He₃⁴⁺ as a symmetric line: a lower bound from the local energy of a Jastrow function, built term by term from a shortlist

Two electrons move around these fixed nuclei, with positions (x, y, z) in bohr:
  1: charge 2 at (0, 0, 0)
  2: charge 2 at (0, 0, 1.6)
  3: charge 2 at (0, 0, −1.6)
E is the ground-state energy. In atomic units, without the constant repulsion between the nuclei, H = −∇²/2 + V, where ∇ acts on the coordinates of both electrons, u is the distance between them, and V is 1/u plus the sum over electrons and nuclei of −(charge)/(distance). Write Δ for ∇².
A variational calculation with many Gaussians gives −8.301, a little above E (computed). The task is to prove a lower bound without a basis set.

Terms that are alike share a coefficient, and are written as sums:
  Σ is over all the nuclei
  Σ_A is over nucleus 1
  Σ_B is over nuclei 2 and 3
  Σ_K is over the pairs (1, 2) and (1, 3), 1.6 apart
  Σ_L is over the pair (2, 3), 3.2 apart
Inside a sum, a is an electron's distance from the first nucleus and b from the second. So |∇a| = 1 and Δa = 2/a, and c = ∇a·∇b is the cosine of the angle between the directions to the two nuclei. Also r² = x² + y² + z². A term for one electron stands for its sum over both.
Terms for both electrons depend on u and, inside a sum, on the electrons' distances a₁ and a₂ from the nucleus, on Hylleraas's coordinates s = a₁ + a₂ and t = a₁ − a₂, and on the scalar product h of their positions measured from it. In those terms p = a₁a₂, and c is instead h/p, the cosine of the angle between the electrons. Then
  |∇s|² = 2, |∇t|² = 2, |∇u|² = 2, |∇h|² = (s² + t²)/2, ∇s·∇t = 0, ∇s·∇u = s(1 − c)/u, ∇s·∇h = sc, ∇t·∇u = t(1 + c)/u, ∇t·∇h = −tc, ∇u·∇h = −u, Δs = 2s/p, Δt = −2t/p, Δu = 4/u, Δh = 0.
They may also use w = z/(0.5 + r²), with a subscript for the electron.

The local energy of φ = exp(−S) is
  W = Hφ/φ = V + ΔS/2 − |∇S|²/2.
For any state ψ, integration by parts gives ⟨ψ|H − W|ψ⟩ = ∫|∇ψ − ψ∇φ/φ|²/2 ≥ 0, so E ≥ inf W (Barta's inequality). Here S must be finite inside the region. It may have cusps, but no kink across a surface, which would add a delta function to W. W is concave in the coefficients of S, so optimizing them is a convex problem with one constraint for each configuration, and only a few constraints are active. Adding a multiple of f to S changes W at the rate Δf/2 − ∇S·∇f. It can raise the best bound by at most its coefficient times the sum of these rates, weighted by the active constraints' Lagrange multipliers. Limits are for ε → 0⁺. Where W diverges, the constraint is that its leading coefficient is not negative, and the rates are those of that coefficient. The rates use the printed coefficients. Multipliers and optimized values are only computed. The multipliers add up to 1, apart from those where W diverges, and negligible ones are left out. “Proved” means that W ≥ the bound was verified for all configurations by interval arithmetic on boxes, with 1/r as a coordinate far away, and with each pole bounded through its coefficient. In six dimensions that is costly, so only the last S is proved. To keep it affordable, the optimization holds the coefficient of each pole at a nucleus above 0.024, and that of 1/u above 0.15. The proved bound is rounded down, and the gaps and the final percentage come from the printed energies.

Start with S = α Σ_A(a) + β Σ_B(a), a product of orbitals on all the nuclei. W's poles at the nuclei must not be negative, so α ≥ 2 and β ≥ 2. But far away all the ∇a are parallel, so |∇S|² tends to at least 72, and the best bound is only −36. S needs each cusp only near its own nucleus.

The first new term comes from a scan of logarithms and reciprocals of sums over the nuclei, with constants sized from the charges and the variational calculation. Every candidate in turn is added, with all the coefficients roughly optimized, and one is picked by how much of the gap to the computed E it closes, with a penalty for its length. The other candidates shown are sampled afterwards, favouring those that gain, but leaving out any that beat it or nearly tie.

Round 1. About 40 candidates are tried for a term γf, including these:
  f = ln(Σ(exp(−4a))), for which, with m for the sum, ∇m = Σ((−4 exp(−4a))∇a), Δm = Σ((16 − 8/a) exp(−4a)) and Δf = Δm/m − |∇m|²/m².
  f = 1/Σ(1/(3 + a)), for which, with m for the sum, ∇m = Σ((−1/(3 + a)²)∇a), Δm = Σ(2/(3 + a)³ − 2/(a(3 + a)²)) and Δf = 2|∇m|²/m³ − Δm/m².
  f = ln(1.5 Σ_A(exp(−1.5a)) + Σ_B(exp(−1.5a))).
With all the coefficients optimized again:
  f | best γ | bound
  ln(Σ(exp(−4a))) | −0.39 | −11.0
  1/Σ(1/(3 + a)) | 16 | −9.4
  ln(1.5 Σ_A(exp(−1.5a)) + Σ_B(exp(−1.5a))) | −1.5 | −8.7
Keep ln(1.5 Σ_A(exp(−1.5a)) + Σ_B(exp(−1.5a))), so that S = α Σ_A(a) + β Σ_B(a) + γ ln(1.5 Σ_A(exp(−1.5a)) + Σ_B(exp(−1.5a))).
Refined further, the optimum has γ ≈ −1.47, β ≈ 0.0929 and α ≈ 0.0526, and before rounding gives inf W ≈ −8.75 (computed), which leaves a gap of 0.45 to the computed E.
At the optimum, the active constraints are:
  (1) electron 1 at (0.66, 0, −0.44), 0.79 from nucleus 1; electron 2 at (−0.66, 0, 0.44), 0.79 from nucleus 1; u ≈ 1.6: multiplier 1
  (2) electron 1 at (ε, 0, 0), on nucleus 1; electron 2 at (−1, 0, 6), 4.5 from nucleus 2; u ≈ 6.1: εW → α − 1.34γ − 2 (to three digits), multiplier 1
  (3) electron 1 at (ε, 0, 1.6), on nucleus 2; electron 2 at (0.1, 0, −1.8), 0.22 from nucleus 3; u ≈ 3.4: εW → β − 1.31γ − 2 (to three digits), multiplier 0.35

Later terms often gain nothing until others are there, so a larger search, which is not shown, first makes a shortlist. From about 230 simple terms, sized in the same way, it adds many to S, picking each to reduce the mean square of W's shortfall below a goal near the computed E. It then drops the least useful of them until nine are left, and repeats the adding and dropping twice more.
The later rounds go back to the S of round 1, and only decide in what order to add these terms, and when to stop. Each optimizes roughly with every unused one, then fully with the three that look best, and keeps the best of those. Their pairs are tried too, and the best pair is kept instead if it does clearly better and none of the three gains much alone. Only then are the pairs shown, without near-ties. A few other terms are drawn at random for comparison. They are never kept, and are left out if they nearly tie with the best of the three, or beat it.

Round 2. The shortlist has nine candidates for a term δf, and these look best:
  f = Σ_B(h/(3 + s)²), Δf = Σ_B(−4hs/(p(3 + s)³) − 4sc/(3 + s)³ + 12h/(3 + s)⁴).
  f = Σ(u/(3 + s)), Δf = Σ(4/(u(3 + s)) − 2s(1 − c)/(u(3 + s)²) − 2su/(p(3 + s)²) + 4u/(3 + s)³).
  f = Σ(u²/(0.5 + s)²), Δf = Σ(12/(0.5 + s)² − 8s(1 − c)/(0.5 + s)³ − 4su²/(p(0.5 + s)³) + 12u²/(0.5 + s)⁴).
Others, for comparison:
  f = Σ_K(ab/(2 + a + b)), Δf = Σ_K(2a/(b(2 + a + b)) + 2b/(a(2 + a + b)) + 2c/(2 + a + b) − 2a(2 + c)/(2 + a + b)² − 2b(2 + c)/(2 + a + b)² + 4ab(1 + c)/(2 + a + b)³).
  f = ln(0.5 Σ_A(exp(−2a)) + Σ_B(exp(−2a))).
  f = Σ_B(h/(1 + s)³), Δf = Σ_B(−6hs/(p(1 + s)⁴) − 6sc/(1 + s)⁴ + 24h/(1 + s)⁵).
  f = Σ(u²/(1 + s)²), Δf = Σ(12/(1 + s)² − 8s(1 − c)/(1 + s)³ − 4su²/(p(1 + s)³) + 12u²/(1 + s)⁴).
With all the coefficients optimized again:
  f | rates at (1), (2), (3) | weighted sum | best δ | bound
  Σ_B(h/(3 + s)²) | 0.12, 0, 0 | 0.12 | 0.66 | −8.68
  Σ(u/(3 + s)) | −1.2, −0.074, −0.083 | −1.3 | −0.13 | −8.63
  Σ(u²/(0.5 + s)²) | −1.9, −0.26, −0.39 | −2.3 | −0.047 | −8.67
  Σ_K(ab/(2 + a + b)) | −0.89, 0.89, 0.44 | 0.15 | 0.19 | −8.73
  ln(0.5 Σ_A(exp(−2a)) + Σ_B(exp(−2a))) | 2.9, −1.7, −2.0 | 0.5 | 0.095 | −8.73
  Σ_B(h/(1 + s)³) | 0.060, 0, 0 | 0.06 | 1.2 | −8.69
  Σ(u²/(1 + s)²) | −1.4, −0.21, −0.27 | −1.7 | −0.068 | −8.66
Keep Σ(u/(3 + s)), so that S = α Σ_A(a) + β Σ_B(a) + γ ln(1.5 Σ_A(exp(−1.5a)) + Σ_B(exp(−1.5a))) + δ Σ(u/(3 + s)).
Refined further, the optimum has δ ≈ −0.122, γ ≈ −1.46, β ≈ 0.119 and α ≈ 0.0709, and before rounding gives inf W ≈ −8.63 (computed), which leaves a gap of 0.33.
At the optimum, the active constraints are:
  (1) electron 1 at (0.47, 0, 1.55), 0.47 from nucleus 2; electron 2 at (0.46, 0, −0.26), 0.53 from nucleus 1; u ≈ 1.8: multiplier 1
  (2) electron 1 at (ε, 0, 0), on nucleus 1; electron 2 at (1/ε, 0, 0.1/ε), far away: εW → α − 1.34γ − 2 (to three digits), multiplier 0.35

Round 3. The shortlist has eight candidates for a term ηf, and these look best:
  f = Σ(t²/(1 + u)²), Δf = Σ(4/(1 + u)² − 4t²/(p(1 + u)²) − 8t²(2 + c)/(u(1 + u)³) + 12t²/(1 + u)⁴).
  f = Σ(u²/(0.5 + s)²).
  f = Σ_B(h/(3 + s)²).
Others, for comparison:
  f = Σ_A(t²u/(3 + s)²), Δf = Σ_A(4t²(2 + c)/(u(3 + s)²) + 4u/(3 + s)² − 4t²u/(p(3 + s)²) + 4st²(c − 1)/(u(3 + s)³) − 4st²u/(p(3 + s)³) + 12t²u/(3 + s)⁴).
  f = Σ_B(√(1 + a²)), Δf = Σ_B(3/√(1 + a²) − a²/((1 + a²)√(1 + a²))).
With all the coefficients optimized again:
  f | rates at (1), (2) | weighted sum | best η | bound
  Σ(t²/(1 + u)²) | −0.51, 0 | −0.51 | −0.056 | −8.61
  Σ(u²/(0.5 + s)²) | 0.71, 0 | 0.71 | 0.14 | −8.59
  Σ_B(h/(3 + s)²) | −0.065, 0 | −0.065 | −0.60 | −8.61
  Σ_A(t²u/(3 + s)²) | 0.13, −4.0 | −1.3 | no gain (meaning under about 1% of what is left to gain)
  Σ_B(√(1 + a²)) | 0.36, 0 | 0.36 | 0.074 | −8.62
Keep Σ(u²/(0.5 + s)²), so that S = α Σ_A(a) + β Σ_B(a) + γ ln(1.5 Σ_A(exp(−1.5a)) + Σ_B(exp(−1.5a))) + δ Σ(u/(3 + s)) + η Σ(u²/(0.5 + s)²).
Refined further, the optimum has η ≈ 0.134, δ ≈ −0.425, γ ≈ −1.5, β ≈ 0.118 and α ≈ 0.077, and before rounding gives inf W ≈ −8.591 (computed), which leaves a gap of 0.29.
At the optimum, the active constraints are:
  (1) electron 1 at (0.63, 0, 1.32), 0.69 from nucleus 2; electron 2 at (0.62, 0, −0.43), 0.75 from nucleus 1; u ≈ 1.8: multiplier 0.85
  (2) electron 1 at (0.7, 0, −0.6), 0.92 from nucleus 1; electron 2 at (−0.7, 0, 0.6), 0.92 from nucleus 1; u ≈ 1.8: multiplier 0.15
  (3) electron 1 at (ε, 0, 0), on nucleus 1; electron 2 at (0, 0, 0.8), 0.80 from nuclei 1 and 2; u ≈ 0.80: εW → α − 1.34γ − 0.0554δ − 0.583η − 2 (to three digits), multiplier 0.75
  (4) electron 1 at (ε, 0, 1.6), on nucleus 2; electron 2 at (0.2, 0, 0.9), 0.73 from nucleus 2; u ≈ 0.73: εW → β − 1.31γ − 0.0524δ − 0.572η − 2 (to three digits), multiplier 0.54

Round 4. The shortlist has seven candidates for a term ζf, and these look best:
  f = Σ_K(ln(0.1 + ab)), Δf = Σ_K(2a/(b(0.1 + ab)) + 2b/(a(0.1 + ab)) + 2c/(0.1 + ab) − a²/(0.1 + ab)² − b²/(0.1 + ab)² − 2abc/(0.1 + ab)²).
  f = Σ(t²/(1 + u)²).
  f = Σ_B(h/(3 + s)²).
Others, for comparison:
  f = Σ(h²/(3 + s)⁴), Δf = Σ((s² + t²)/(3 + s)⁴ − 8h²s/(p(3 + s)⁵) − 16hsc/(3 + s)⁵ + 40h²/(3 + s)⁶).
  f = Σ_A(t⁴/(3 + s)⁴), Δf = Σ_A(24t²/(3 + s)⁴ − 8t⁴/(p(3 + s)⁴) − 8st⁴/(p(3 + s)⁵) + 40t⁴/(3 + s)⁶).
  f = ln(Σ(1/(1 + a²))), for which, with m for the sum, ∇m = Σ((−2a/(1 + a²)²)∇a), Δm = Σ(8a²/(1 + a²)³ − 6/(1 + a²)²) and Δf = Δm/m − |∇m|²/m².
  f = Σ_A(t²u/(1 + s)²), Δf = Σ_A(4t²(2 + c)/(u(1 + s)²) + 4u/(1 + s)² − 4t²u/(p(1 + s)²) + 4st²(c − 1)/(u(1 + s)³) − 4st²u/(p(1 + s)³) + 12t²u/(1 + s)⁴).
With all the coefficients optimized again:
  f | rates at (1), (2), (3), (4) | weighted sum | best ζ | bound
  Σ_K(ln(0.1 + ab)) | −4.8, −4.8, 32, 16 | 28 | 0.0012 | −8.579
  Σ(t²/(1 + u)²) | −0.28, 0.52, −0.49, −0.49 | −0.79 | −0.080 | −8.553
  Σ_B(h/(3 + s)²) | −0.10, 0.12, 0, 0 | −0.067 | −0.27 | −8.584
  Σ(h²/(3 + s)⁴) | 0.00088, 0.0072, 0, 0 | 0.0018 | no gain
  Σ_A(t⁴/(3 + s)⁴) | 0.0090, 0, −0.012, 0 | −0.0014 | no gain
  ln(Σ(1/(1 + a²))) | 0.64, 0.95, 0, 0 | 0.69 | 0.0080 | −8.588
  Σ_A(t²u/(1 + s)²) | 0.50, 0.46, −0.57, 0 | 0.067 | no gain
Keep Σ(t²/(1 + u)²), so that S = α Σ_A(a) + β Σ_B(a) + γ ln(1.5 Σ_A(exp(−1.5a)) + Σ_B(exp(−1.5a))) + δ Σ(u/(3 + s)) + η Σ(u²/(0.5 + s)²) + ζ Σ(t²/(1 + u)²).
Refined further, the optimum has ζ ≈ −0.0794, η ≈ 0.136, δ ≈ −0.479, γ ≈ −1.47, β ≈ 0.118 and α ≈ 0.0742, and before rounding gives inf W ≈ −8.554 (computed), which leaves a gap of 0.25.
At the optimum, the active constraints are:
  (1) electron 1 at (0.52, 0, 0.1), 0.53 from nucleus 1; electron 2 at (0.56, 0, 1.39), 0.60 from nucleus 2; u ≈ 1.3: multiplier 0.37
  (2) electron 1 at (0.53, 0, −0.26), 0.59 from nucleus 1; electron 2 at (−0.53, 0, 1.29), 0.61 from nucleus 2; u ≈ 1.9: multiplier 0.26
  (3) electron 1 at (−0.13, 0, 1.86), 0.29 from nucleus 2; electron 2 at (0.35, 0, 0.23), 0.42 from nucleus 1; u ≈ 1.7: multiplier 0.19
  (4) electron 1 at (0.46, 0, 0.01), 0.46 from nucleus 1; electron 2 at (−0.51, 0, 1.39), 0.55 from nucleus 2; u ≈ 1.7: multiplier 0.18
  (5) electron 1 at (ε, 0, 0), on nucleus 1; electron 2 at (0, 0, 0.7), 0.70 from nucleus 1; u ≈ 0.70: εW → α − 1.34γ − 0.0511δ − 0.567η − 0.484ζ − 2 (to three digits), multiplier 0.32

Round 5. The shortlist has six candidates for a term κf, and these look best:
  f = w₁w₂.
  f = ln(0.5 Σ_A(exp(−4a)) + Σ_B(exp(−4a))).
  f = Σ_L((a − b)²/(a + b)²), Δf = Σ_L(4(a − b)/(a(a + b)²) − 4(a − b)/(b(a + b)²) + 4(1 − c)/(a + b)² − 4(a − b)²/(a(a + b)³) − 4(a − b)²/(b(a + b)³) + 12(1 + c)(a − b)²/(a + b)⁴).
Others, for comparison:
  f = Σ_B(t⁴/(1 + s)⁴), Δf = Σ_B(24t²/(1 + s)⁴ − 8t⁴/(p(1 + s)⁴) − 8st⁴/(p(1 + s)⁵) + 40t⁴/(1 + s)⁶).
  f = Σ(u²/(0.5 + s + u)²), Δf = Σ(12/(0.5 + s + u)² − 8s(1 − c)/(0.5 + s + u)³ − 24u/(0.5 + s + u)³ − 4su²/(p(0.5 + s + u)³) + 12su(1 − c)/(0.5 + s + u)⁴ + 24u²/(0.5 + s + u)⁴).
With all the coefficients optimized again:
  f | rates at (1), (2), (3), (4), (5) | weighted sum | best κ | bound
  w₁w₂ | −0.40, 0.56, −1.2, −0.13, 0 | −0.25 | no gain
  ln(0.5 Σ_A(exp(−4a)) + Σ_B(exp(−4a))) | 1.7, 1.3, −5.1, −0.68, −4.0 | −1.4 | −0.0052 | −8.549
  Σ_L((a − b)²/(a + b)²) | 0.66, 0.49, −0.26, 0.59, 0 | 0.43 | 0.055 | −8.544
  Σ_B(t⁴/(1 + s)⁴) | 0.17, 0.16, 0.30, 0.18, 0 | 0.19 | 0.039 | −8.548
  Σ(u²/(0.5 + s + u)²) | 0.598, −0.344, −0.292, −0.290, −0.143 | −0.022 | no gain
Keep Σ_L((a − b)²/(a + b)²), so that S = α Σ_A(a) + β Σ_B(a) + γ ln(1.5 Σ_A(exp(−1.5a)) + Σ_B(exp(−1.5a))) + δ Σ(u/(3 + s)) + η Σ(u²/(0.5 + s)²) + ζ Σ(t²/(1 + u)²) + κ Σ_L((a − b)²/(a + b)²).
Refined further, the optimum has κ ≈ 0.0555, ζ ≈ −0.0905, η ≈ 0.116, δ ≈ −0.445, γ ≈ −1.49, β ≈ 0.146 and α ≈ 0.0365, and before rounding gives inf W ≈ −8.544 (computed), which leaves a gap of 0.24.
At the optimum, the active constraints are:
  (1) electron 1 at (0.59, 0.21, 1.4), 0.66 from nucleus 2; electron 2 at (0.66, 0, −0.06), 0.66 from nucleus 1; u ≈ 1.5: multiplier 0.54
  (2) electron 1 at (0.51, 0, −0.02), 0.51 from nucleus 1; electron 2 at (−0.57, 0, 1.35), 0.62 from nucleus 2; u ≈ 1.7: multiplier 0.42
  (3) electron 1 at (0.6, 0, −0.3), 0.67 from nucleus 1; electron 2 at (−0.6, 0, 1.3), 0.67 from nucleus 2; u ≈ 2.0: multiplier 0.04
  (4) electron 1 at (ε, 0, 0), on nucleus 1; electron 2 at (0, 0, 0.6), 0.60 from nucleus 1; u ≈ 0.60: εW → α − 1.34γ − 0.0463δ − 0.541η − 0.469ζ − 2 (to three digits), multiplier 0.53
  (5) electron 1 at (ε, 0, 1.6), on nucleus 2; electron 2 at (0.1, 0, 1), 0.61 from nucleus 2; u ≈ 0.61: εW → β − 1.31γ − 0.0467δ − 0.544η − 0.47ζ − 1.25κ − 2 (to three digits), multiplier 0.46
  (6) electron 1 at (ε, 0, 1.6), on nucleus 2; electron 2 at (1/ε, 0, −0.2/ε), far away: εW → β − 1.31γ − 1.25κ − 2 (to three digits), multiplier 0.09

Round 6. The shortlist has five candidates for a term νf, and these look best:
  f = Σ_B(h/(3 + s)²).
  f = Σ_B(ln(0.2 + a)), Δf = Σ_B(2/(a(0.2 + a)) − 1/(0.2 + a)²).
  f = Σ_K(ln(0.1 + ab)).
Others, for comparison:
  f = Σ_K(ab/(a + b)), Δf = Σ_K(2a/(b(a + b)) + 2b/(a(a + b)) + 2c/(a + b) − 2a(2 + c)/(a + b)² − 2b(2 + c)/(a + b)² + 4ab(1 + c)/(a + b)³).
  f = Σ_B(t²/(3 + s + u)²), Δf = Σ_B(4/(3 + s + u)² − 4t²/(p(3 + s + u)²) − 8t²(2 + c)/(u(3 + s + u)³) − 4st²/(p(3 + s + u)³) + 12st²(1 − c)/(u(3 + s + u)⁴) + 24t²/(3 + s + u)⁴).
With all the coefficients optimized again:
  f | rates at (1), (2), (3), (4), (5), (6) | weighted sum | best ν | bound
  Σ_B(h/(3 + s)²) | −0.13, 0.097, 0.11, 0, 0, 0 | −0.025 | −0.30 | −8.540
  Σ_B(ln(0.2 + a)) | −1.6, −1.1, −1.1, 0, 5.0, 5.0 | 1.4 | 0.025 | −8.521
  Σ_K(ln(0.1 + ab)) | −6.2, −5.2, −4.8, 32, 16, 16 | 20 | 0.0052 | −8.502
  Σ_K(ab/(a + b)) | −1.6, −0.92, −1.2, 2.0, 1.0, 1.0 | 0.31 | 0.073 | −8.529
  Σ_B(t²/(3 + s + u)²) | 0.044, 0.073, 0.038, 0, −0.078, 0 | 0.020 | no gain
Keep Σ_K(ln(0.1 + ab)), so that S = α Σ_A(a) + β Σ_B(a) + γ ln(1.5 Σ_A(exp(−1.5a)) + Σ_B(exp(−1.5a))) + δ Σ(u/(3 + s)) + η Σ(u²/(0.5 + s)²) + ζ Σ(t²/(1 + u)²) + κ Σ_L((a − b)²/(a + b)²) + ν Σ_K(ln(0.1 + ab)).
Refined further, the optimum has ν ≈ 0.00521, κ ≈ 0.183, ζ ≈ −0.0809, η ≈ 0.146, δ ≈ −0.499, γ ≈ −1.51, β ≈ 0.204 and α ≈ −0.0595, and before rounding gives inf W ≈ −8.502 (computed), which leaves a gap of 0.20.
At the optimum, the active constraints are:
  (1) electron 1 at (0.84, 0, 1.31), 0.89 from nucleus 2; electron 2 at (0.93, 0, −0.35), 0.99 from nucleus 1; u ≈ 1.7: multiplier 0.38
  (2) electron 1 at (0.23, 0, 0.11), 0.25 from nucleus 1; electron 2 at (−0.58, 0, 1.35), 0.63 from nucleus 2; u ≈ 1.5: multiplier 0.38
  (3) electron 1 at (−0.5, 0, 1.1), 0.71 from nucleus 2; electron 2 at (0.6, 0, −0.6), 0.85 from nucleus 1; u ≈ 2.0: multiplier 0.19
  (4) electron 1 at (−0.02, 0, 1.67), 0.073 from nucleus 2; electron 2 at (0.1, 0, 0.3), 0.32 from nucleus 1; u ≈ 1.4: multiplier 0.05
  (5) electron 1 at (ε, 0, 1.6), on nucleus 2; electron 2 at (0.7, 0, 1.5), 0.71 from nucleus 2; u ≈ 0.71: εW → β − 1.31γ − 0.0515δ − 0.569η − 0.485ζ − 1.25κ + 16ν − 2 (to three digits), multiplier 0.0096

Round 7. The shortlist has four candidates for a term τf, and these look best:
  f = Σ_B(ln(0.2 + a)).
  f = w₁w₂.
  f = Σ_B(h/(3 + s)²).
Another, for comparison:
  f = ln(0.5 Σ_A(exp(−2a)) + Σ_B(exp(−2a))).
With all the coefficients optimized again:
  f | rates at (1), (2), (3), (4), (5) | weighted sum | best τ | bound
  Σ_B(ln(0.2 + a)) | −1.9, −0.66, −0.29, 35, 5.0 | 0.77 | 0.024 | −8.493
  w₁w₂ | −0.10, −1.4, 0.39, −2.7, 0 | −0.63 | −0.020 | −8.497
  Σ_B(h/(3 + s)²) | −0.13, 0.035, 0.068, 0.12, 0 | −0.017 | no gain
  ln(0.5 Σ_A(exp(−2a)) + Σ_B(exp(−2a))) | 4.0, −2.1, 1.0, −24, −2.0 | −0.31 | no gain
Some pairs, as τf + ξg:
  f | g | best τ, ξ | bound
  w₁w₂ | Σ_B(h/(3 + s)²) | −0.050, −0.64 | −8.478
  Σ_B(ln(0.2 + a)) | w₁w₂ | 0.022, −0.019 | −8.487
  Σ_B(ln(0.2 + a)) | Σ_B(h/(3 + s)²) | 0.023, −0.081 | −8.492
Keep w₁w₂ and Σ_B(h/(3 + s)²), so that S = α Σ_A(a) + β Σ_B(a) + γ ln(1.5 Σ_A(exp(−1.5a)) + Σ_B(exp(−1.5a))) + δ Σ(u/(3 + s)) + η Σ(u²/(0.5 + s)²) + ζ Σ(t²/(1 + u)²) + κ Σ_L((a − b)²/(a + b)²) + ν Σ_K(ln(0.1 + ab)) + τw₁w₂ + ξ Σ_B(h/(3 + s)²).
Refined further, the optimum has ξ ≈ −0.657, τ ≈ −0.0504, ν ≈ 0.00726, κ ≈ 0.223, ζ ≈ −0.119, η ≈ 0.113, δ ≈ −0.579, γ ≈ −1.48, β ≈ 0.245 and α ≈ −0.0689, and before rounding gives inf W ≈ −8.478 (computed), which leaves a gap of 0.18.
At the optimum, the active constraints are:
  (1) electron 1 at (0.29, 0, −0.06), 0.30 from nucleus 1; electron 2 at (−0.41, 0, 1.31), 0.50 from nucleus 2; u ≈ 1.5: multiplier 0.35
  (2) electron 1 at (0.64, 0, 0.11), 0.65 from nucleus 1; electron 2 at (0.72, 0, 1.32), 0.77 from nucleus 2; u ≈ 1.2: multiplier 0.34
  (3) electron 1 at (0.5, 0, 0), 0.50 from nucleus 1; electron 2 at (−0.9, 0, 2.1), 1.0 from nucleus 2; u ≈ 2.5: multiplier 0.26
  (4) electron 1 at (−0.095, 0, 1.536), 0.11 from nucleus 2; electron 2 at (0.41, 0, 0.2), 0.46 from nucleus 1; u ≈ 1.4: multiplier 0.05
  (5) electron 1 at (ε, 0, 1.6), on nucleus 2; electron 2 at (0.5/ε, 0, 0.9/ε), far away: εW → β − 1.31γ − 1.25κ + 16ν − 2 (to three digits), multiplier 0.18

Round 8. The shortlist has two candidates for a term θf:
  f = Σ_B(ln(0.2 + a)).
  f = ln(0.5 Σ_A(exp(−4a)) + Σ_B(exp(−4a))).
Others, for comparison:
  f = Σ_A(t²/(0.5 + s)²), Δf = Σ_A(4/(0.5 + s)² − 4t²/(p(0.5 + s)²) − 4st²/(p(0.5 + s)³) + 12t²/(0.5 + s)⁴).
  f = Σ_B(t²/((1 + s)²(1 + u))), Δf = Σ_B(4/((1 + s)²(1 + u)) − 4t²/(p(1 + s)²(1 + u)) − 4t²(2 + c)/(u(1 + s)²(1 + u)²) + 4t²/((1 + s)²(1 + u)³) − 4st²/(p(1 + s)³(1 + u)) + 4st²(1 − c)/(u(1 + s)³(1 + u)²) + 12t²/((1 + s)⁴(1 + u))).
  f = Σ(u²/(1 + s)²).
  f = Σ_A(t²/(0.5 + s)³), Δf = Σ_A(4/(0.5 + s)³ − 4t²/(p(0.5 + s)³) − 6st²/(p(0.5 + s)⁴) + 24t²/(0.5 + s)⁵).
With all the coefficients optimized again:
  f | rates at (1), (2), (3), (4), (5) | weighted sum | best θ | bound
  Σ_B(ln(0.2 + a)) | −0.13, −1.5, −2.2, 17, 5.0 | 0.62 | 0.018 | −8.467
  ln(0.5 Σ_A(exp(−4a)) + Σ_B(exp(−4a))) | −7.3, 4.9, 6.1, −28, −4.0 | −1.4 | −0.012 | −8.462
  Σ_A(t²/(0.5 + s)²) | −0.11, 0.51, 0.13, 0.67, 0 | 0.20 | 0.077 | −8.470
  Σ_B(t²/((1 + s)²(1 + u))) | 0.0389, 0.103, 0.105, −1.52, 0 | −0.000065 | no gain
  Σ(u²/(1 + s)²) | −0.509, 1.59, −1.23, −0.198, 0 | 0.033 | no gain
  Σ_A(t²/(0.5 + s)³) | −0.0058, 0.24, 0.14, 0.30, 0 | 0.13 | 0.087 | −8.472
Keep ln(0.5 Σ_A(exp(−4a)) + Σ_B(exp(−4a))), so that S = α Σ_A(a) + β Σ_B(a) + γ ln(1.5 Σ_A(exp(−1.5a)) + Σ_B(exp(−1.5a))) + δ Σ(u/(3 + s)) + η Σ(u²/(0.5 + s)²) + ζ Σ(t²/(1 + u)²) + κ Σ_L((a − b)²/(a + b)²) + ν Σ_K(ln(0.1 + ab)) + τw₁w₂ + ξ Σ_B(h/(3 + s)²) + θ ln(0.5 Σ_A(exp(−4a)) + Σ_B(exp(−4a))).
Refined further, the optimum has θ ≈ −0.0126, ξ ≈ −0.737, τ ≈ −0.0641, ν ≈ 0.00934, κ ≈ 0.234, ζ ≈ −0.133, η ≈ 0.0964, δ ≈ −0.579, γ ≈ −1.42, β ≈ 0.262 and α ≈ −0.0699, and before rounding gives inf W ≈ −8.462 (computed), which leaves a gap of 0.16.
The search went on, but no later round gained much, so the rest of the shortlist is left unused.

With the coefficients rounded one at a time, optimizing the rest again, and with room left for the interval arithmetic,
  S = −0.07 Σ_A(a) + 0.264 Σ_B(a) − 1.422 ln(1.5 Σ_A(exp(−1.5a)) + Σ_B(exp(−1.5a))) − 0.6 Σ(u/(3 + s)) + 0.1 Σ(u²/(0.5 + s)²) − 0.14 Σ(t²/(1 + u)²) + 0.24 Σ_L((a − b)²/(a + b)²) + 0.01 Σ_K(ln(0.1 + ab)) − 0.07w₁w₂ − 0.8 Σ_B(h/(3 + s)²) − 0.013 ln(0.5 Σ_A(exp(−4a)) + Σ_B(exp(−4a)))
is proved to give E ≥ −8.48. Without the electrons' repulsion the energy would be −9.219 (computed), so the bound recovers about 81% of what the repulsion adds.